Choosing operators to bound an ionization energy: 7 electrons in 6 orbitals of the radical [CH2]C(=O)O with its C1–H6 bond stretched to 1.60 Å

The radical C₂H₃O₂ (SMILES [CH2]C(=O)O, with its heavy atoms numbered from the left), with its C1–H6 bond stretched from 1.07 to 1.60 Å. It lies in the xy plane. Bond lengths in Å: C2–O3 1.22. We keep 7 electrons in 6 localized ROHF/6-31G* orbitals of the doublet, and freeze the other 24. Filled in the mean field: 1 = πz(C2–O3), 2 = p(O3), 3 = σ(C1–H6). Half filled: 4 = pz(C1). Empty: 5 = σ*(C1–H6), 6 = πz*(C2–O3).

Let a_p and b_p remove an up and a down electron from orbital p, and E_pq = a_p†a_q + b_p†b_q. Then H = Σ h_pq E_pq + ½ Σ (pq|rs) (E_pq E_rs − δ_qr E_ps) is defined by these rounded integrals, with h_pq = h_qp and (pq|rs) = (qp|rs) = (rs|pq). Any others are set to zero. That can drop small repulsion integrals, apart from their mean field, which we add to h. With that and the rounding, this H is only a model of the active space. Energies are in millihartree.
h11 = −2973, h22 = −3055, h33 = −2311, h44 = −2225, h55 = −1891, h66 = −2236, h14 = 132, h16 = 253, h23 = 4, h25 = −8, h35 = −220, h46 = −142
(11|11) = 594, (11|22) = 588, (11|33) = 216, (11|44) = 281, (11|55) = 212, (11|66) = 480, (22|22) = 738, (22|33) = 207, (22|44) = 257, (22|55) = 201, (22|66) = 438, (33|33) = 547, (33|44) = 396, (33|55) = 538, (33|66) = 256, (44|44) = 512, (44|55) = 400, (44|66) = 341, (55|55) = 571, (55|66) = 257, (66|66) = 520
(12|12) = 27, (14|14) = 34, (16|16) = 120, (24|24) = 3, (26|26) = 10, (34|34) = 27, (35|35) = 164, (36|36) = 5, (45|45) = 20, (46|46) = 53, (56|56) = 4
(11|14) = −71, (11|16) = −75, (11|23) = 3, (11|25) = 2, (11|35) = 29, (11|46) = 78, (22|14) = −88, (22|16) = −122, (22|23) = 5, (22|25) = 3, (22|35) = 21, (22|46) = 79, (33|14) = 33, (33|16) = 11, (33|23) = 3, (33|35) = 13, (33|46) = −64, (44|14) = 45, (44|16) = 18, (44|35) = 118, (44|46) = −75, (55|14) = 34, (55|16) = 12, (55|23) = 3, (55|35) = −9, (55|46) = −67, (66|14) = −10, (66|16) = 40, (66|35) = 56, (66|46) = 50
(12|24) = −8, (12|26) = −14, (13|34) = 3, (13|45) = 3, (14|16) = 49, (14|35) = 17, (14|46) = −26, (15|34) = 2, (15|45) = 2, (16|23) = −3, (16|35) = 8, (16|46) = −10, (24|26) = 4, (24|34) = 2, (25|35) = 2, (34|36) = −11, (34|45) = 21, (34|56) = −9, (35|46) = −31, (36|45) = −9, (36|56) = 4, (45|56) = −8

Let E₁ be the lowest energy of this finite-basis H for 7 electrons with total spin 1/2 (sector 1), and E₂ that for 6 electrons with total spin 0 (sector 2), in the same orbitals. To bound E₂ − E₁ we need both energies from both sides. ⟨H⟩ is linear in the moments γ_pq = ⟨E_pq⟩ and Γ(pq|rs) = ⟨E_pq E_rs⟩ − δ_qr γ_ps, the spin-free one- and two-electron reduced density matrices (RDMs). As H is real, we can take the state to be real, with γ_pq = γ_qp and Γ(pq|rs) = Γ(rs|pq) = Γ(qp|sr). Minimizing ⟨H⟩ over all values of the moments that meet a chosen set of necessary conditions is a semidefinite program, and gives a lower bound (the variational 2-RDM method, or bootstrap).

Our operators are the excitations E_pq, the triplet excitations M_pq = √6 b_p†a_q, the singlet pairs S_pq = b_q a_p + b_p a_q, the triplet pairs T_pq = √6 a_q a_p, the hole pairs S† and T†, and c_p = √2 a_p and c†. The square roots only clear fractions. Averaging a state over all directions of its spin leaves γ and Γ unchanged, so we always do so, for trial states too. Then γ and Γ determine the averages of our operators' products. Normal ordering gives
⟨E_pq†E_rs⟩ = δ_pr γ_qs + Γ(qp|rs)
⟨M_pq†M_rs⟩ = 3δ_pr γ_qs − Γ(qp|rs) − 2Γ(qs|rp)
⟨S_pq†S_rs⟩ = Γ(pr|qs) + Γ(ps|qr)
⟨T_pq†T_rs⟩ = Γ(pr|qs) − Γ(ps|qr)
For holes, add 2δ_pq w_rs + 2δ_rs w_pq − δ_ps w_rq − δ_rq w_ps to each Γ(pq|rs), where w = δ − γ.

The N-representability conditions that we impose are:
- Sum rules, two for the number of electrons and one for the total spin: in sector 1, Σ γ_pp = 7, Σ_r Γ(pq|rr) = 6γ_pq and Σ Γ(pq|qp) = −12, and in sector 2, Σ γ_pp = 6, Σ_r Γ(pq|rr) = 5γ_pq and Σ_r Γ(pr|rq) = −γ_pq.
- Box bounds: 0 ≤ γ_pp ≤ 2, 0 ≤ Γ(pp|qq) ≤ 4, and any other γ is within ±1 and Γ within ±2.
- ⟨A†A⟩ ≥ 0 for each single operator A above.
- The square O†O has ⟨O†O⟩ ≥ 0 for every real combination O of the operators in a chosen basis, so that their moment matrix ⟨A†B⟩ is positive semidefinite. It has a block for each type of operator, and the constant 1 counts as type E. Complete blocks give the P (S, T), Q (S†, T†) and G (E, M) conditions.

This H is small enough to diagonalize, so we do that first. To make a trial state for each sector, we take the main kets of its exact lowest state, and optimize and round their amplitudes. Each trial state, which we don't normalize, gives an upper bound. In its kets, pq creates the singlet pair a_p†b_q† + a_q†b_p†, pp creates a_p†b_p†, and a lone p creates a_p†.
ψ₁ = 100|11 22 33 4⟩ − 19|11 22 55 4⟩ − 12|22 33 66 4⟩ + 8|11 22 45 3⟩ + 6|22 33 44 6⟩ − 6|22 33 46 1⟩ − 5|22 33 44 1⟩ + 3|11 22 35 4⟩ + 3|11 22 35 6⟩ + 2|22 55 66 4⟩ + |11 22 36 5⟩ + |22 35 44 1⟩ − |22 44 55 6⟩ − |22 45 66 3⟩ + |22 46 55 1⟩
Its energy is U₁ ≈ −11285.454, and its correlation energy, counted from its first ket, is 55. The orbitals hold 1.96, 2.00, 1.92, 1.00, 0.08 and 0.04 electrons.

ψ₂ = 200|11 22 33⟩ + 42|14 22 33⟩ − 30|11 22 55⟩ + 26|11 22 35⟩ − 25|22 33 66⟩ − 21|22 33 44⟩ − 20|22 33 46⟩ + 11|16 22 33⟩ − 9|11 22 44⟩ − 8|14 22 55⟩ + 4|22 44 55⟩ + 4|22 55 66⟩ + 3|13 22 45⟩ − 3|22 35 66⟩ + 3|22 46 55⟩ + 2|11 22 46⟩ − 2|16 22 55⟩ − 2|22 35 44⟩ − 2|22 35 46⟩ − |11 33 46⟩ + |14 22 35⟩ + |16 22 35⟩
Its energy is U₂ ≈ −10913.134, and its correlation energy, counted from the determinant of its most occupied natural orbitals, is 66. The orbitals hold 1.84, 2.00, 1.92, 0.12, 0.07 and 0.05 electrons. We also solve each sector with complete blocks beforehand, and use those bounds and the exact energies to decide when to stop.

Each sector's gap is its U minus its lower bound, a gain is a rise of that bound, and the window on E₂ − E₁ is the sum of the two gaps. We use one basis for both sectors. We start from 21 operators, and add 26 by a quick search in sector 1 that, after each solve, takes the candidate with the highest estimated gain per operator. That gives this basis:
Block E: 1, E14, E16, E22, E23, E25, E33, E35, E41, E44, E46, E53, E55, E61, E64, E66
Block M: M14, M16, M22, M33, M35, M44, M46, M53, M55, M66
Block S: S33, S35, S44, S46, S55
Block S†: S11†, S14†, S16†, S22†, S33†, S35†, S44†, S46†, S55†, S66†
Block T: T35
Block T†: T35†
Block c: c3, c5
Block c†: c3†, c5†
The bounds are then −11343.5 and −10974.2.

At each step we look for single operators or groups of up to three that would rule out either sector's minimizer, and shortlist them by cheap estimates that use the trial states. We try each candidate by solving both sectors again, and keep the one that narrows the window most per operator. Those that we show or work through are picked afterwards: the winner, the best for each sector alone, and a sample that favours the better ones. We give each with the lowest eigenvalue that its block would have at each sector's minimizer. It can gain only where that is negative. Choices are made before rounding, and ties or very near ties are broken arbitrarily. Gains, losses and computed bounds follow from the rounded gaps, so a very small gain or loss shows as zero. Moments, matrix entries, weights and other diagnostics are each rounded from unrounded values, so they can disagree in the last digits, or show as zero when small. Numbers are computed in floating point unless they are called proved. Proved bounds are rounded outwards, and their differences come from the printed numbers. By the minimizer we mean the optimal moments, taken near their analytic centre if they aren't unique.

The dual solution is a certificate: it writes ⟨H⟩ as the bound plus nonnegative terms, such as weighted squares. A term's slack is its value in ψ, so the slacks add up to the gap and show where the bound, or ψ, falls short. In a tight certificate, an operator's square can therefore have a large weight only if the operator nearly annihilates ψ. A certificate's split into squares isn't unique, so squares that we quote in different places can come from different splits.

Step 1. The gaps are 58.0 and 61.1. We try 21 candidates, and show 8.
Sector 2. Slack in each block or other part of the certificate, leaving out any that rounds to zero: box bounds 23, E 20, M 9, S 1, S† 8.
The minimizer in sector 2 has Γ(26|63) = 2 (0.00 in ψ₂; coefficient 0 in ⟨H⟩), γ33 = 1.88, γ66 = 0.09, Γ(22|33) = 3.35, Γ(23|32) = −1.57, Γ(23|66) = −0.04 and Γ(66|66) = 0.03. For O = M23 + M66,
⟨O†O⟩ = [3γ33 − 2Γ(22|33) − Γ(23|32)] + [3γ66 − 3Γ(66|66)] − 2[Γ(23|66) + 2Γ(26|63)] = 0.51 + 0.18 − 7.92 = −7.23, against 0.07 in ψ₂.
add | eigenvalue in sector 1 | in sector 2 | gain in sector 1 | in sector 2
E24, E34 | −2.0 | −1.8 | 7.9 | 7.4
E32 | −0.35 | −0.83 | 7.4 | 15.6
M11, M23, M32 | −5.2 | −9.3 | 17.3 | 22.1
M23 | −3.6 | −6.0 | 14.1 | 21.8
M61 | −0.13 | −0.16 | 3.0 | 6.2
S23 | −3.1 | −3.5 | 7.2 | 9.1
T25† | −0.71 | −1.2 | 6.2 | 12.3
c2† | −0.20 | −0.38 | 5.7 | 10.7
We keep M23, which moves an electron from σ(C1–H6) to p(O3) and flips its spin. Since M23 puts an electron into the nearly full p(O3), it nearly annihilates ψ₂, and its square averages to only 0.0002 there. The new certificate in sector 2 has M23 in the square of M33 + 0.79 M55 + 0.44 M22 + 0.3 M44 − 0.24 M23 + …, with weight 14, and its cross terms with M23 supply all of the coefficient 4 of Γ(24|43) in ⟨H⟩.

Step 2. The gaps are 43.9 and 39.3. We try 23 candidates, and show 8.
The minimizer in sector 1 has Γ(24|34) = −2 (0.00 in ψ₁; coefficient 4 in ⟨H⟩, counting every term with this moment), γ22 = 1.98, γ33 = 1.90, γ44 = 1.03, Γ(22|33) = 3.75, Γ(23|32) = −1.87 and Γ(44|44) = 0.08. For O = S23† + S44†,
⟨O†O⟩ = [2 − γ22 − γ33 + Γ(22|33) + Γ(23|32)] + [4 − 4γ44 + 2Γ(44|44)] + 4Γ(24|34) = 0.00 + 0.04 − 8.00 = −7.96, against 0.01 in ψ₁.
add | eigenvalue 1 | eigenvalue 2 | gain 1 | gain 2
E32 | −0.093 | −0.25 | 1.3 | 1.9
E52 | −0.0089 | −0.052 | 0.3 | 1.5
M34, M42 | −4.6 | −3.9 | 6.9 | 6.7
M52 | −0.020 | −0.15 | 0.0 | 1.0
S23 | −3.1 | −3.2 | 7.0 | 8.6
S66 | −3.2 | −3.6 | 6.1 | 7.0
S23† | −4.0 | −2.9 | 8.1 | 7.8
T23† | −0.064 | 0.031 | 0.3 | 0.0
We keep S23†, which puts a singlet pair into p(O3) and σ(C1–H6). Since S23† puts an electron into the nearly full p(O3), it nearly annihilates ψ₁, and its square averages to about 0 there. The new certificate in sector 1 has S23† in the square of S23† − 0.52 S22† − 0.34 S35† + 0.12 S44† + …, with weight 8.6, and its cross terms with S23† supply all of the coefficient 4 of Γ(24|34) in ⟨H⟩.

Step 3. The gaps are 35.8 and 31.5. We try 23 candidates, and show 8.
The minimizer in sector 1 has Γ(56|56) = −1.70 (0.00 in ψ₁; coefficient 4 in ⟨H⟩), Γ(55|55) = 0.09 and Γ(66|66) = 0.06. For O = S55 + S66,
⟨O†O⟩ = 2Γ(55|55) + 2Γ(66|66) + 4Γ(56|56) = 0.18 + 0.12 − 6.80 = −6.50, against 0.19 in ψ₁.
add | eigenvalue 1 | eigenvalue 2 | gain 1 | gain 2
E32 | −0.092 | −0.27 | 1.2 | 1.9
M11 | −0.14 | 0 | 3.0 | 0.0
M52 | −0.013 | −0.064 | 0.1 | 0.5
S14 | −0.0048 | −0.18 | 0.2 | 1.6
S66 | −3.3 | −3.6 | 6.2 | 6.9
T14 | −2.8 | −3.8 | 3.7 | 4.0
T14† | −4.0 | −3.9 | 4.0 | 3.9
T23† | −0.056 | 0.0043 | 0.2 | 0.0
We keep S66, which takes a singlet pair from πz*(C2–O3). The new certificate in sector 2 has S66 in the square of S46 − 0.82 S44 − 0.24 S66 − 0.08 S55 + …, with weight 48, and its cross terms with S66 supply 3.7 of the coefficient 4 of Γ(56|56) in ⟨H⟩.

Step 4. The gaps are 29.63 and 24.63. We try 22 candidates, and show 10.
The minimizer in sector 1 has Γ(13|45) = −2 (0.00 in ψ₁; coefficient 6 in ⟨H⟩) and Γ(15|43) = 1.99 (0.00 in ψ₁; coefficient 4 in ⟨H⟩). For A = T14† and B = T35†,
⟨A†A⟩ = 6 − 3γ11 − 3γ44 + Γ(11|44) − Γ(14|41) = 0.03
⟨A†B⟩ = Γ(13|45) − Γ(15|43) = −3.99, ⟨B†B⟩ = 6 − 3γ33 − 3γ55 + Γ(33|55) − Γ(35|53) = 0.03
So O = A + B has ⟨O†O⟩ = −7.9, against 0.07 in ψ₁.
add | eigenvalue 1 | eigenvalue 2 | gain 1 | gain 2
E15, E34 | −2.0 | −2.0 | 3.98 | 3.95
E52 | −0.0086 | −0.015 | 0.39 | 0.67
M13, M54 | −0.82 | −1.4 | 2.32 | 2.70
M15, M34 | −1.9 | −1.9 | 3.72 | 3.72
M61 | −0.13 | −0.17 | 3.26 | 3.29
S11 | −0.025 | −0.12 | 0.22 | 2.85
S14 | −0.073 | −0.29 | 0.61 | 3.11
S23 | −0.020 | −0.093 | 0.06 | 1.21
T14 | −2.8 | −3.9 | 3.69 | 3.96
T14† | −4.0 | −3.9 | 3.96 | 3.87
We keep T14†, which puts a triplet pair into πz(C2–O3) and pz(C1).

Step 5. The gaps are 25.67 and 20.76. We try 25 candidates, and show 7.
Sector 2. Slack by part: E 8.0, M 8.2, S 1.2, S† 3.3, T† 0.1.
Sector 2. Terms with most slack, taking at most one from each block: the square of M46 − 0.24 M14 + 0.14 M33 + 0.14 M53 + … with weight 37 has 7; the square of E16 − 0.85 E55 − 0.75 E33 + 2.33 + … with weight 90 has 4.1.
The minimizer in sector 2 has Γ(23|55) = −0.079 (0.00 in ψ₂; coefficient 6 in ⟨H⟩), Γ(25|53) = 0.043 (0.00 in ψ₂; coefficient 4 in ⟨H⟩), Γ(22|55) = 0.13, Γ(25|52) = −0.06, Γ(33|55) = 0.025 and Γ(35|53) = 0.025. For O = T35 + 0.5 T25,
⟨O†O⟩ = [Γ(33|55) − Γ(35|53)] + 0.25[Γ(22|55) − Γ(25|52)] + [Γ(23|55) − Γ(25|53)] = 0.000 + 0.048 − 0.122 = −0.074, against 0.057 in ψ₂.
add | eigenvalue 1 | eigenvalue 2 | gain 1 | gain 2
M41 | −0.025 | −0.061 | 0.66 | 0.88
M61 | −0.13 | −0.17 | 3.26 | 3.29
M64 | −0.15 | −0.44 | 3.21 | 3.73
S34, S45 | −0.075 | −0.010 | 1.29 | 0.03
S34†, S45† | −0.066 | 0 | 1.73 | 0.00
T25 | 0.0084 | −0.059 | 0.00 | 0.79
T46† | −0.020 | −0.000048 | 0.00 | 0.00
We keep M64, which moves an electron from pz(C1) to πz*(C2–O3) and flips its spin.

Step 6. The gaps are 22.46 and 17.03. We try 27 candidates, and show 7.
Sector 1. Slack by part: single operators 2.7, E 5.9, M 9.9, S 0.8, S† 3.1, T† 0.1.
Sector 1. Terms with most slack: the square of M35 + 0.52 M46 + 0.38 M55 + 0.36 M33 + … with weight 44 has 5; the square of E16 − 0.82 E22 + 0.74 E35 + 0.73 E44 + … with weight 71 has 3.2; the square of S11† − 0.41 S16† + 0.31 S22† + 0.21 S44† + … with weight 75 has 1.8.
The minimizer in sector 1 has Γ(16|16) = −0.342 (−0.23 in ψ₁; coefficient 120 in ⟨H⟩), Γ(14|46) = 0.21 (0.07 in ψ₁; coefficient −52 in ⟨H⟩), γ11 = 1.92, γ44 = 1.04, γ66 = 0.060, Γ(11|66) = 0.018, Γ(16|44) = 0.01, Γ(16|61) = 0.018 and Γ(44|44) = 0.09. For O = M16 − 0.2 M61 + 0.1 M44,
⟨O†O⟩ = [3γ66 − 2Γ(11|66) − Γ(16|61)] + 0.04[3γ11 − 2Γ(11|66) − Γ(16|61)] + 0.01[3γ44 − 3Γ(44|44)] + 1.2Γ(16|16) − 0.16[2Γ(14|46) + Γ(16|44)] = 0.126 + 0.228 + 0.029 − 0.410 − 0.069 = −0.096, against 0.058 in ψ₁.
add | eigenvalue 1 | eigenvalue 2 | gain 1 | gain 2
E52 | −0.0091 | −0.016 | 0.42 | 0.57
M11 | −0.14 | 0 | 3.85 | 0.00
M61 | −0.12 | −0.13 | 3.97 | 2.88
S11 | −0.038 | −0.12 | 1.10 | 4.01
S25 | −0.049 | −0.024 | 0.52 | 0.26
S34, S45, S56 | −0.094 | −0.028 | 1.80 | 0.23
T25 | 0.0059 | −0.061 | 0.00 | 0.71
We keep M61, which moves an electron from πz(C2–O3) to πz*(C2–O3) and flips its spin. To see why M16 and M61 go together, note that M16|22 33 66 4⟩ = −M61|11 22 33 4⟩. These kets have amplitudes −12 and 100 in ψ₁, so they cancel in M16 − 0.12 M61. Its square averages to 0.021 in ψ₁, against 0.10 for M16 alone. The new certificate in sector 1 has M61 in the square of M16 − 0.2 M66 + 0.16 M22 − 0.14 M61 + …, with weight 52, and its cross terms with M61 supply 45 of the coefficient 120 of Γ(16|16) in ⟨H⟩.

Step 7. The gaps are 18.49 and 14.15. We try 26 candidates, and show 8.
Sector 2. Slack by part: single operators 0.1, E 6.0, M 4.3, S 1.4, S† 2.3, T† 0.1.
The minimizer in sector 2 has Γ(15|45) = −0.18 (0.00 in ψ₂; coefficient 4 in ⟨H⟩), Γ(11|44) = 0.19, Γ(14|41) = 0.06 and Γ(55|55) = 0.05. For O = S55 + 0.8 S14,
⟨O†O⟩ = 2Γ(55|55) + 0.64[Γ(11|44) + Γ(14|41)] + 3.2Γ(15|45) = 0.10 + 0.16 − 0.58 = −0.32, against 0.18 in ψ₂.
add | eigenvalue 1 | eigenvalue 2 | gain 1 | gain 2
E15, E54 | −0.0033 | −0.11 | 0.02 | 0.18
M15, M54 | 0 | −0.32 | 0.00 | 0.20
M15, M54, M56 | −0.015 | −0.44 | 0.00 | 0.21
M41 | −0.074 | −0.074 | 2.66 | 0.71
M52 | −0.018 | −0.036 | 0.00 | 0.24
S14 | −0.00055 | −0.30 | 0.02 | 3.56
S24†, S34† | −0.11 | 0 | 0.37 | 0.00
T14 | 0.029 | −0.032 | 0.00 | 0.07
We keep S14, which takes a singlet pair from πz(C2–O3) and pz(C1).

Step 8. The gaps are 18.47 and 10.59. We try 26 candidates, and show 8.
The minimizer in sector 2 has Γ(25|35) = −0.116 (0.00 in ψ₂; coefficient 4 in ⟨H⟩), Γ(22|33) = 3.71, Γ(23|32) = −1.81, Γ(23|33) = −0.01, Γ(33|33) = 1.85, Γ(35|35) = −0.298 and Γ(55|55) = 0.0546. For O = S55 + 0.16 S33 + 0.1 S23,
⟨O†O⟩ = 2Γ(55|55) + 0.0512Γ(33|33) + 0.01[Γ(22|33) + Γ(23|32)] + 0.64Γ(35|35) + 0.4Γ(25|35) + 0.064Γ(23|33) = 0.1092 + 0.0947 + 0.0190 − 0.1907 − 0.0464 − 0.0006 = −0.0148, against 0.020 in ψ₂.
add | eigenvalue 1 | eigenvalue 2 | gain 1 | gain 2
M11 | −0.10 | 0 | 2.30 | 0.00
M15, M56 | −0.017 | −0.71 | 0.00 | 0.01
M25 | −0.10 | −0.11 | 0.28 | 0.03
M32 | −0.033 | −0.066 | 0.05 | 0.34
M41 | −0.075 | −0.11 | 2.74 | 0.75
S11 | −0.0062 | −0.061 | 0.00 | 1.51
S23 | −0.021 | −0.077 | 0.06 | 1.06
T23† | −0.054 | −0.025 | 0.14 | 0.00
We keep M41, which moves an electron from πz(C2–O3) to pz(C1) and flips its spin.

Step 9. The gaps are 15.73 and 9.84. We try 26 candidates, and show 6.
The minimizer in sector 2 has Γ(16|23) = 0.26 (0.00 in ψ₂; coefficient −6 in ⟨H⟩), γ22 = 1.94, γ66 = 0.05, Γ(16|61) = 0.00 and Γ(23|32) = −1.81. For O = E16 − 0.9 E32,
⟨O†O⟩ = [γ66 + Γ(16|61)] + 0.81[γ22 + Γ(23|32)] − 1.8Γ(16|23) = 0.05 + 0.11 − 0.47 = −0.31, against 0.12 in ψ₂.
add | eigenvalue 1 | eigenvalue 2 | gain 1 | gain 2
E32 | −0.10 | −0.21 | 0.98 | 1.06
S11 | −0.032 | −0.070 | 0.05 | 1.58
S16 | −0.063 | −0.42 | 0.15 | 0.10
S25† | −0.0091 | −0.018 | 0.04 | 0.02
S34†, S45† | −0.065 | 0 | 1.40 | 0.00
T12†, T34†, T36† | −0.12 | −0.38 | 0.26 | 0.39
We keep E32, which moves an electron from p(O3) to σ(C1–H6).

Step 10. The gaps are 14.75 and 8.78. We try 25 candidates, and show 9.
The minimizer in sector 2 has γ44 = 0.20 (0.12 in ψ₂) and γ23 = −0.04 (0.00 in ψ₂; coefficient 8 in ⟨H⟩). For A = T24† and B = T34†,
⟨A†A⟩ = 6 − 3γ22 − 3γ44 + Γ(22|44) − Γ(24|42) = 0.04
⟨A†B⟩ = −3γ23 + Γ(23|44) − Γ(24|43) = 0.21, ⟨B†B⟩ = 6 − 3γ33 − 3γ44 + Γ(33|44) − Γ(34|43) = 0.23
So O = A − 0.7B has ⟨O†O⟩ = −0.14, against 0.10 in ψ₂.
add | eigenvalue 1 | eigenvalue 2 | gain 1 | gain 2
M11 | −0.13 | 0 | 0.75 | 0.00
M25 | −0.030 | −0.085 | 0.03 | 0.06
S11 | −0.029 | −0.072 | 0.10 | 1.52
S11, S23 | −0.033 | −0.11 | 0.14 | 2.59
S16 | −0.051 | −0.41 | 0.15 | 0.11
S24†, S34† | −0.10 | 0 | 0.34 | 0.00
S34†, S45† | −0.063 | 0 | 1.30 | 0.00
T25 | 0.023 | −0.047 | 0.00 | 0.86
T24†, T34† | −0.086 | −0.10 | 0.56 | 0.31
We keep S11, which takes a singlet pair from πz(C2–O3). Note that S66|22 33 66⟩ = S11|11 22 33⟩. These kets have amplitudes −25 and 200 in ψ₂, so they cancel in S66 + 0.12 S11. Its square averages to 0.00021 in ψ₂, against 0.055 for S66 alone. The new certificate in sector 2 has S11 in the square of S66 + 0.14 S44 + 0.14 S11 + 0.09 S46 + …, with weight 67, and its cross terms with S11 supply 38 of the coefficient 120 of Γ(16|16) in ⟨H⟩.

Step 11. The gaps are 14.65 and 7.26. We try 25 candidates, and show 8.
Sector 1. Slack by part: single operators 1.5, E 3.5, M 7.1, S 0.7, S† 1.8, T† 0.1.
The minimizer in sector 1 has Γ(45|54) = −0.108 (−0.03 in ψ₁; coefficient 20 in ⟨H⟩), Γ(34|45) = −0.23 (−0.13 in ψ₁; coefficient 42 in ⟨H⟩), γ33 = 1.89, γ35 = −0.02, γ55 = 0.108 and Γ(34|43) = −1.02. For O = E45 + 0.3 E43,
⟨O†O⟩ = [γ55 + Γ(45|54)] + 0.09[γ33 + Γ(34|43)] + 0.6[γ35 + Γ(34|45)] = 0.000 + 0.078 − 0.150 = −0.072, against 0.052 in ψ₁.
add | eigenvalue 1 | eigenvalue 2 | gain 1 | gain 2
E43, E45 | −0.068 | 0 | 1.01 | 0.00
M11 | −0.12 | 0 | 0.69 | 0.00
S22 | −0.0022 | −0.0028 | 0.01 | 0.10
S23 | −0.0076 | −0.061 | 0.04 | 1.07
S34, S45, S56 | −0.12 | −0.024 | 1.97 | 0.23
T14 | 0.030 | −0.040 | 0.00 | 0.08
T16† | −0.039 | −0.027 | 0.28 | 0.00
T25† | −0.0043 | −0.0039 | 0.00 | 0.00
We keep S23, which takes a singlet pair from p(O3) and σ(C1–H6).

Step 12. The gaps are 14.61 and 6.19. We try 24 candidates, and show 8.
Sector 2. Terms with most slack: the square of E55 + 0.96 E33 + 0.65 E44 − 2.51 + … with weight 286 has 1.4; the square of S44 − 0.75 S46 − 0.63 S35 + 0.55 S55 + … with weight 37 has 1.0; the square of M35 + 0.27 M14 − 0.22 M44 + 0.18 M55 + … with weight 32 has 0.8.
The minimizer in sector 2 has Γ(13|24) = −0.10 (0.00 in ψ₂; coefficient 0 in ⟨H⟩) and Γ(11|44) = 0.15 (0.08 in ψ₂). For A = M14, B = M32 and C = M41,
⟨A†A⟩ = 3γ44 − 2Γ(11|44) − Γ(14|41) = 0.14
⟨A†B⟩ = −2Γ(13|24) − Γ(14|23) = 0.215, ⟨B†B⟩ = 3γ22 − 2Γ(22|33) − Γ(23|32) = 0.26
⟨A†C⟩ = −3Γ(14|14) = 0.61, ⟨B†C⟩ = −2Γ(12|34) − Γ(14|32) = 0.03, ⟨C†C⟩ = 3γ11 − 2Γ(11|44) − Γ(14|41) = 5.07
So O = A − 0.6B − 0.1C has ⟨O†O⟩ = −0.092, against 0.14 in ψ₂.
add | eigenvalue 1 | eigenvalue 2 | gain 1 | gain 2
E43, E45 | −0.068 | 0 | 1.01 | 0.00
M11 | −0.13 | 0 | 0.71 | 0.00
M32 | −0.046 | −0.12 | 0.24 | 0.11
S16 | −0.047 | −0.32 | 0.31 | 0.54
S25† | −0.0078 | −0.012 | 0.01 | 0.01
S34†, S45† | −0.062 | 0 | 1.26 | 0.00
T25 | 0.023 | −0.0056 | 0.00 | 0.10
T12†, T13† | −0.00035 | −0.080 | 0.00 | 0.20
We keep S16, which takes a singlet pair from πz(C2–O3) and πz*(C2–O3).

Step 13. The gaps are 14.30 and 5.65. We try 22 candidates, and show 7.
The minimizer in sector 1 has Γ(11|23) = −0.07 (0.00 in ψ₁; coefficient 6 in ⟨H⟩) and γ11 = 1.940 (1.956 in ψ₁). For A = M11, B = M23 and C = M41,
⟨A†A⟩ = 3γ11 − 3Γ(11|11) = 0
⟨A†B⟩ = −Γ(11|23) − 2Γ(12|31) = 0.07, ⟨B†B⟩ = 3γ33 − 2Γ(22|33) − Γ(23|32) = 0.03
⟨A†C⟩ = −3Γ(11|14) = −0.33, ⟨B†C⟩ = −2Γ(13|24) − Γ(14|23) = −0.03, ⟨C†C⟩ = 3γ11 − 2Γ(11|44) − Γ(14|41) = 2.83
So O = A − 0.6B + 0.1C has ⟨O†O⟩ = −0.11, against 0.030 in ψ₁.
add | eigenvalue 1 | eigenvalue 2 | gain 1 | gain 2
E43, E45 | −0.067 | 0 | 1.00 | 0.00
M11 | −0.13 | 0 | 0.71 | 0.00
M25 | −0.025 | −0.018 | 0.03 | 0.04
S13, S45, S56 | −0.026 | −0.030 | 0.25 | 0.18
S34, S45, S56 | −0.12 | −0.039 | 2.04 | 0.35
S25† | −0.0085 | −0.012 | 0.01 | 0.02
T23† | −0.0020 | −0.00060 | 0.01 | 0.00
We keep S34, S45 and S56. Note that S45|11 22 45 3⟩ = −2 S34|11 22 33 4⟩ and S45|11 22 35 4⟩ = S34|11 22 33 4⟩. In ψ₁, |11 22 45 3⟩, |11 22 35 4⟩ and |11 22 33 4⟩ have amplitudes 8, 3 and 100, so they cancel in S45 + 0.13 S34. Its square averages to 0.030 in ψ₁, against 0.051 for S45 alone. The new certificate in sector 1 has S34 in the square of S45 − 0.45 S56 + 0.28 S34, with weight 27, and its cross terms with S34 supply 15 of the coefficient 42 of Γ(34|45) in ⟨H⟩.

Step 14. The gaps are 12.26 and 5.30. We try 26 candidates, and show 8.
The minimizer in sector 2 has Γ(11|23) = −0.08 (0.00 in ψ₂; coefficient 6 in ⟨H⟩) and Γ(12|31) = 0.07 (0.00 in ψ₂; coefficient 0 in ⟨H⟩). For A = T12†, B = T13† and C = T34†,
⟨A†A⟩ = 6 − 3γ11 − 3γ22 + Γ(11|22) − Γ(12|21) = 0
⟨A†B⟩ = −3γ23 + Γ(11|23) − Γ(12|31) = −0.10, ⟨B†B⟩ = 6 − 3γ11 − 3γ33 + Γ(11|33) − Γ(13|31) = 0.06
⟨A†C⟩ = Γ(13|24) − Γ(14|23) = −0.07, ⟨B†C⟩ = 3γ14 + Γ(13|34) − Γ(14|33) = 0.00, ⟨C†C⟩ = 6 − 3γ33 − 3γ44 + Γ(33|44) − Γ(34|43) = 0.20
So O = A + 0.7B + 0.3C has ⟨O†O⟩ = −0.13, against 0.040 in ψ₂.
add | eigenvalue 1 | eigenvalue 2 | gain 1 | gain 2
M11 | −0.12 | 0 | 0.83 | 0.00
M24, M43 | 0 | −0.012 | 0.00 | 0.06
M32 | −0.043 | −0.091 | 0.24 | 0.10
S13 | −0.00090 | −0.0036 | 0.03 | 0.04
S15 | −0.015 | −0.0034 | 0.16 | 0.04
S36 | −0.011 | −0.011 | 0.21 | 0.23
T25 | 0.0019 | −0.0062 | 0.00 | 0.12
T12†, T13†, T34† | −0.0026 | −0.089 | 0.00 | 0.18
We keep M11, which flips the spin in πz(C2–O3).

Step 15. The gaps are 11.43 and 5.30. We try 26 candidates, and show 7.
Sector 1. Terms with most slack: the square of M35 + 0.56 M33 − 0.37 M16 − 0.26 M66 + … with weight 47 has 2.2; the square of E44 + 0.94 E33 + 0.92 E55 − 2.42 + … with weight 136 has 1.8; the square of S45 − 0.5 S56 + 0.28 S34 with weight 30 has 1.2.
The minimizer in sector 1 has Γ(34|43) = −1.021 (−0.96 in ψ₁; coefficient 27 in ⟨H⟩), Γ(34|45) = −0.18 (−0.13 in ψ₁; coefficient 42 in ⟨H⟩), γ44 = 1.021 and Γ(45|54) = −0.05. For O = E34 + 0.2 E54,
⟨O†O⟩ = [γ44 + Γ(34|43)] + 0.04[γ44 + Γ(45|54)] + 0.4Γ(34|45) = 0.000 + 0.039 − 0.072 = −0.033, against 0.035 in ψ₁.
add | eigenvalue 1 | eigenvalue 2 | gain 1 | gain 2
E24, E34 | −0.10 | −0.016 | 0.36 | 0.02
E34, E54 | −0.032 | 0 | 0.70 | 0.00
E52 | −0.0020 | −0.0016 | 0.15 | 0.02
M32 | −0.018 | −0.093 | 0.21 | 0.10
S24 | −0.0014 | −0.0060 | 0.00 | 0.00
S36 | −0.0047 | −0.011 | 0.10 | 0.23
T23 | 0.0053 | −0.0040 | 0.00 | 0.05
We keep E34 and E54. Note that E34|11 22 45 3⟩ = −E54|11 22 33 4⟩ and E34|11 22 35 4⟩ = −E54|11 22 33 4⟩. In ψ₁, |11 22 45 3⟩, |11 22 35 4⟩ and |11 22 33 4⟩ have amplitudes 8, 3 and 100, so they cancel in E34 + 0.11 E54. Its square averages to 0.030 in ψ₁, against 0.046 for E34 alone. The new certificate in sector 1 has E54 in the square of E34 + 0.15 E54, with weight 31, and its cross terms with E54 supply 9.0 of the coefficient 42 of Γ(34|45) in ⟨H⟩.

Step 16. The gaps are 10.73 and 5.30. We try 26 candidates, and show 8.
The minimizer in sector 1 has Γ(34|43) = −1.003 (−0.96 in ψ₁; coefficient 27 in ⟨H⟩), Γ(34|65) = 0.037 (0.008 in ψ₁; coefficient −18 in ⟨H⟩), γ44 = 1.023, γ46 = 0.04, γ66 = 0.052, Γ(34|45) = −0.137, Γ(45|54) = −0.08, Γ(45|56) = 0.00 and Γ(56|65) = −0.020. For O = E34 − 0.7 E56 + 0.2 E54,
⟨O†O⟩ = [γ44 + Γ(34|43)] + 0.49[γ66 + Γ(56|65)] + 0.04[γ44 + Γ(45|54)] − 1.4Γ(34|65) + 0.4Γ(34|45) − 0.28[γ46 + Γ(45|56)] = 0.020 + 0.016 + 0.038 − 0.052 − 0.055 − 0.011 = −0.044, against 0.040 in ψ₁.
add | eigenvalue 1 | eigenvalue 2 | gain 1 | gain 2
E13 | −0.0033 | 0 | 0.06 | 0.00
E24 | −0.10 | −0.025 | 0.28 | 0.02
E52 | −0.0015 | −0.0016 | 0.13 | 0.02
E56 | −0.029 | −0.00066 | 0.78 | 0.00
M24, M43 | 0 | −0.012 | 0.00 | 0.06
S36 | −0.0052 | −0.011 | 0.10 | 0.23
T25 | −0.0041 | −0.0062 | 0.02 | 0.12
T13†, T24†, T34† | −0.089 | −0.027 | 0.38 | 0.03
We keep E56, which moves an electron from πz*(C2–O3) to σ*(C1–H6).

Step 17. The gaps are 9.95 and 5.30. We try 25 candidates, and show 9.
The minimizer in sector 2 has Γ(34|45) = −0.041 (−0.011 in ψ₂; coefficient 42 in ⟨H⟩) and Γ(14|55) = −0.010 (0.016 in ψ₂; coefficient 68 in ⟨H⟩). For A = S45, B = S34 and C = S15,
⟨A†A⟩ = Γ(44|55) + Γ(45|54) = 0.0172
⟨A†B⟩ = Γ(34|45) + Γ(35|44) = −0.0455, ⟨B†B⟩ = Γ(33|44) + Γ(34|43) = 0.125
⟨A†C⟩ = Γ(14|55) + Γ(15|54) = −0.026, ⟨B†C⟩ = Γ(13|54) + Γ(14|53) = 0.022, ⟨C†C⟩ = Γ(11|55) + Γ(15|51) = 0.08
So O = A + 0.3B + 0.2C has ⟨O†O⟩ = −0.0034, against 0.019 in ψ₂.
add | eigenvalue 1 | eigenvalue 2 | gain 1 | gain 2
E15 | −0.010 | −0.018 | 0.03 | 0.04
E24 | −0.077 | −0.027 | 0.20 | 0.02
E36 | −0.0032 | −0.0026 | 0.03 | 0.00
E45 | −0.0092 | −0.00051 | 0.19 | 0.00
M24, M43 | 0 | −0.012 | 0.00 | 0.06
S13 | −0.0018 | −0.0036 | 0.04 | 0.04
S15 | −0.0020 | −0.0034 | 0.05 | 0.04
S22 | −0.00091 | −0.0033 | 0.03 | 0.11
S36 | −0.00024 | −0.011 | 0.01 | 0.23
We keep S36, which takes a singlet pair from σ(C1–H6) and πz*(C2–O3).

Step 18. The gaps are 9.94 and 5.07. We try 25 candidates, and show 9.
The minimizer in sector 1 has Γ(24|43) = −0.085 (0.00 in ψ₁; coefficient 4 in ⟨H⟩), γ44 = 1.021, Γ(24|42) = −1.01 and Γ(34|43) = −0.99. For O = E24 + 0.9 E34,
⟨O†O⟩ = [γ44 + Γ(24|42)] + 0.81[γ44 + Γ(34|43)] + 1.8Γ(24|43) = 0.011 + 0.025 − 0.153 = −0.117, against 0.037 in ψ₁.
add | eigenvalue 1 | eigenvalue 2 | gain 1 | gain 2
E24 | −0.076 | −0.019 | 0.19 | 0.01
E24, E31 | −0.076 | −0.081 | 0.32 | 0.05
E31 | −0.0040 | −0.0089 | 0.10 | 0.01
M32 | −0.0078 | −0.10 | 0.13 | 0.09
M52 | −0.0028 | −0.0056 | 0.00 | 0.00
S13 | −0.0018 | −0.0012 | 0.03 | 0.01
S22 | −0.00091 | −0.0031 | 0.02 | 0.11
S12†, S24† | −0.019 | −0.0069 | 0.22 | 0.17
T13†, T24†, T34† | −0.073 | −0.030 | 0.31 | 0.04
We keep M32, which moves an electron from p(O3) to σ(C1–H6) and flips its spin. The new certificate in sector 1 has M32 in the square of M33 + 0.98 M35 − 0.62 M11 + 0.13 M32 − 0.12 M44 + …, with weight 16, and its cross terms with M32 supply 1.0 of the coefficient 4 of Γ(24|43) in ⟨H⟩.

Step 19. The gaps are 9.81 and 4.98. We try 26 candidates, and show 8.
The minimizer in sector 1 has Γ(45|54) = −0.09 (−0.03 in ψ₁; coefficient 20 in ⟨H⟩). For A = E45 and B = E56,
⟨A†A⟩ = γ55 + Γ(45|54) = 0.0013
⟨A†B⟩ = Γ(45|65) = −0.019, ⟨B†B⟩ = γ66 + Γ(56|65) = 0.049
So O = A + 0.4B has ⟨O†O⟩ = −0.0061, against 0.058 in ψ₁.
add | eigenvalue 1 | eigenvalue 2 | gain 1 | gain 2
E15 | −0.010 | −0.0032 | 0.03 | 0.00
E26 | −0.0071 | −0.010 | 0.00 | 0.00
E45 | −0.0093 | 0 | 0.19 | 0.00
M52 | −0.0024 | −0.0078 | 0.00 | 0.00
S22 | −0.00089 | −0.0032 | 0.02 | 0.12
S12†, S24†, S34† | −0.074 | −0.0064 | 0.38 | 0.15
T23 | −0.00026 | −0.0058 | 0.00 | 0.09
T25 | −0.0021 | −0.0038 | 0.01 | 0.08
We keep E45, which moves an electron from σ*(C1–H6) to pz(C1). The new certificate in sector 1 has E45 in the square of E34 − 0.54 E56 − 0.46 E45 + 0.17 E54, with weight 38.

Step 20. The gaps are 9.62 and 4.98. We try 26 candidates, and show 6.
The minimizer in sector 2 has γ44 = 0.16 (0.12 in ψ₂) and Γ(13|45) = −0.036 (−0.002 in ψ₂; coefficient 6 in ⟨H⟩). For A = T35†, B = T14† and C = T16†,
⟨A†A⟩ = 6 − 3γ33 − 3γ55 + Γ(33|55) − Γ(35|53) = 0.038
⟨A†B⟩ = Γ(13|45) − Γ(15|43) = −0.070, ⟨B†B⟩ = 6 − 3γ11 − 3γ44 + Γ(11|44) − Γ(14|41) = 0.130
⟨A†C⟩ = Γ(13|65) − Γ(15|63) = 0, ⟨B†C⟩ = −3γ46 + Γ(11|46) − Γ(14|61) = −0.169, ⟨C†C⟩ = 6 − 3γ11 − 3γ66 + Γ(11|66) − Γ(16|61) = 0.38
So O = A + 0.9B + 0.4C has ⟨O†O⟩ = −0.044, against 0.054 in ψ₂.
add | eigenvalue 1 | eigenvalue 2 | gain 1 | gain 2
E43 | −0.023 | 0 | 0.29 | 0.00
M24, M26, M36 | −0.028 | −0.025 | 0.10 | 0.04
S22 | −0.0010 | −0.0032 | 0.02 | 0.12
S12†, S24†, S34† | −0.071 | −0.0064 | 0.34 | 0.15
S25† | −0.0039 | −0.016 | 0.00 | 0.02
T16† | −0.017 | −0.022 | 0.01 | 0.00
We keep E43, which moves an electron from σ(C1–H6) to pz(C1). Note that E45|11 22 45 3⟩ = −2 E43|11 22 33 4⟩ and E45|11 22 35 4⟩ = E43|11 22 33 4⟩. In ψ₁, |11 22 45 3⟩, |11 22 35 4⟩ and |11 22 33 4⟩ have amplitudes 8, 3 and 100, so they cancel in E45 + 0.13 E43. Its square averages to 0.031 in ψ₁, against 0.051 for E45 alone. The new certificate in sector 1 has E43 in the square of E45 + 0.17 E43 + 0.11 E34 + …, with weight 24, and its cross terms with E43 supply 8.3 of the coefficient 42 of Γ(34|45) in ⟨H⟩.

Step 21. The gaps are 9.33 and 4.98. We try 26 candidates, and show 10.
Sector 1. Slack by part: E 4.6, M 2.8, S 0.9, S† 1.0.
The minimizer in sector 1 has Γ(34|56) = 0.067 (0.00 in ψ₁; coefficient −18 in ⟨H⟩), Γ(34|43) = −0.988 (−0.959 in ψ₁; coefficient 27 in ⟨H⟩), γ44 = 1.018, γ55 = 0.088, Γ(34|45) = −0.14, Γ(45|54) = −0.06, Γ(45|65) = −0.01 and Γ(56|65) = −0.005. For O = E34 − 0.6 E65 + 0.1 E54,
⟨O†O⟩ = [γ44 + Γ(34|43)] + 0.36[γ55 + Γ(56|65)] + 0.01[γ44 + Γ(45|54)] − 1.2Γ(34|56) + 0.2Γ(34|45) − 0.12Γ(45|65) = 0.030 + 0.030 + 0.010 − 0.080 − 0.028 + 0.001 = −0.037, against 0.059 in ψ₁.
add | eigenvalue 1 | eigenvalue 2 | gain 1 | gain 2
E13 | −0.012 | −0.011 | 0.23 | 0.01
E31 | −0.0047 | −0.019 | 0.07 | 0.06
E52 | −0.0014 | −0.0012 | 0.15 | 0.03
E63 | −0.0012 | 0 | 0.06 | 0.00
E65 | −0.029 | −0.016 | 0.11 | 0.00
M25 | −0.019 | −0.044 | 0.02 | 0.02
S22 | −0.0010 | −0.0032 | 0.02 | 0.12
S12†, S24†, S34† | −0.076 | −0.0064 | 0.37 | 0.15
T46 | −0.13 | −0.10 | 0.14 | 0.00
T12†, T13† | −0.021 | −0.031 | 0.08 | 0.10
We keep E13, which moves an electron from σ(C1–H6) to πz(C2–O3). The new certificate in sector 1 has E13 in the square of E45 + 0.33 E13 + 0.2 E43 − 0.09 E34 + …, with weight 28, and its cross terms with E13 supply 3.7 of the coefficient 6 of Γ(13|34) in ⟨H⟩.

Step 22. The gaps are 9.10 and 4.97. We try 26 candidates, and show 8.
The minimizer in sector 1 has Γ(24|43) = −0.070 (0.00 in ψ₁; coefficient 4 in ⟨H⟩), γ44 = 1.018, Γ(24|42) = −1.01 and Γ(34|43) = −0.99. For O = E24 + 0.9 E34,
⟨O†O⟩ = [γ44 + Γ(24|42)] + 0.81[γ44 + Γ(34|43)] + 1.8Γ(24|43) = 0.008 + 0.023 − 0.126 = −0.095, against 0.037 in ψ₁.
add | eigenvalue 1 | eigenvalue 2 | gain 1 | gain 2
E24 | −0.063 | −0.016 | 0.16 | 0.01
E36 | −0.046 | −0.044 | 0.08 | 0.01
E52 | −0.0013 | −0.0013 | 0.15 | 0.03
S22 | −0.00086 | −0.0032 | 0.02 | 0.12
S12†, S24† | −0.014 | −0.0066 | 0.14 | 0.16
S24†, S34† | −0.058 | 0 | 0.21 | 0.00
T46 | −0.10 | −0.10 | 0.09 | 0.00
T24†, T34† | −0.047 | −0.0056 | 0.31 | 0.00
We keep E52, which moves an electron from p(O3) to σ*(C1–H6).

Step 23. The gaps are 8.95 and 4.94. We try 27 candidates, and show 8.
The minimizer in sector 1 has Γ(24|43) = −0.07 (0.00 in ψ₁; coefficient 4 in ⟨H⟩) and Γ(14|22) = 0.15 (0.10 in ψ₁; coefficient −176 in ⟨H⟩). For A = S24†, B = S34† and C = S12†,
⟨A†A⟩ = 2 − γ22 − γ44 + Γ(22|44) + Γ(24|42) = 0
⟨A†B⟩ = −γ23 + Γ(23|44) + Γ(24|43) = −0.074, ⟨B†B⟩ = 2 − γ33 − γ44 + Γ(33|44) + Γ(34|43) = 0.03
⟨A†C⟩ = −γ14 + Γ(12|24) + Γ(14|22) = 0.01, ⟨B†C⟩ = Γ(13|24) + Γ(14|23) = 0.01, ⟨C†C⟩ = 2 − γ11 − γ22 + Γ(11|22) + Γ(12|21) = 0
So O = A + 0.8B − 0.4C has ⟨O†O⟩ = −0.11, against 0.030 in ψ₁.
add | eigenvalue 1 | eigenvalue 2 | gain 1 | gain 2
E24 | −0.067 | −0.016 | 0.16 | 0.00
E31 | −0.0028 | −0.022 | 0.04 | 0.07
E36 | −0.049 | −0.046 | 0.08 | 0.00
S22 | −0.00088 | −0.0033 | 0.02 | 0.12
S12†, S24†, S34† | −0.069 | −0.0070 | 0.35 | 0.17
T46 | −0.11 | −0.10 | 0.09 | 0.00
T24†, T34† | −0.045 | −0.0067 | 0.28 | 0.00
T46† | −0.013 | −0.00022 | 0.02 | 0.00
We keep S12†, S24† and S34†.

With 28 operators added, the gaps are 8.60 and 4.77. We stop here to keep the program small. Complete blocks would leave 7.08 and 3.23. This is what each of the earlier choices is now worth:
operators | loss in sector 1 if removed | in sector 2
M23 | 0.34 | 0.69
S23† | 0.80 | 0.54
S66 | 4.95 | 6.45
T14† | 0.14 | 0.01
M64 | 0.22 | 0.10
M61 | 1.48 | 0.40
S14 | 0.13 | 0.42
M41 | 0.55 | 0.72
E32 | 0.46 | 0.86
S11 | 0.10 | 1.58
S23 | 0.05 | 0.54
S16 | 0.21 | 0.52
S34, S45, S56 | 1.01 | 0.57
M11 | 0.42 | 0.00
E34, E54 | 1.75 | 0.01
E56 | 0.77 | 0.00
S36 | 0.00 | 0.24
M32 | 0.05 | 0.02
E45 | 0.72 | 0.03
E43 | 0.54 | 0.01
E13 | 0.19 | 0.03
E52 | 0.18 | 0.03

The sum-of-squares certificate for the conditions that we chose, rounded to rational numbers and verified in exact arithmetic, proves E₁ ≥ −11294.06. These are some of its main squares:
weight | operator | slack
346 | E55 + 0.98 E33 + 0.6 E44 − 2.8 + … | 0.6
181 | E35 + 0.36 E44 + 0.21 E53 − 0.42 + … | 0.8
91 | M16 − 0.16 M66 − 0.13 M61 + 0.09 M22 + … | 0.5
48 | M35 − 0.2 M53 + 0.2 M55 + 0.18 M33 + … | 0.5

The sum-of-squares certificate for the conditions that we chose, rounded to rational numbers and verified in exact arithmetic, proves E₂ ≥ −10917.91. These are some of its main squares:
weight | operator | slack
302 | E33 + 0.97 E55 + 0.69 E44 − 2.48 + … | 0.85
204 | E35 + 0.18 E44 + 0.18 E55 − 0.2 + … | 0.41
144 | E16 + 0.33 E44 − 0.28 E22 + 0.34 + … | 0.21
69 | S35 − 0.77 S55 − 0.23 S33 + 0.14 S44 + … | 0.27

With the trial states, we have proved −11294.06 ≤ E₁ ≤ −11285.45 and −10917.91 ≤ E₂ ≤ −10913.13, and so 367.54 ≤ E₂ − E₁ ≤ 380.93. In particular, sector 1 is the lower. This holds for this rounded H, and is not a bound for the real molecule. Our earlier diagonalization gave E₂ − E₁ ≈ 372.72.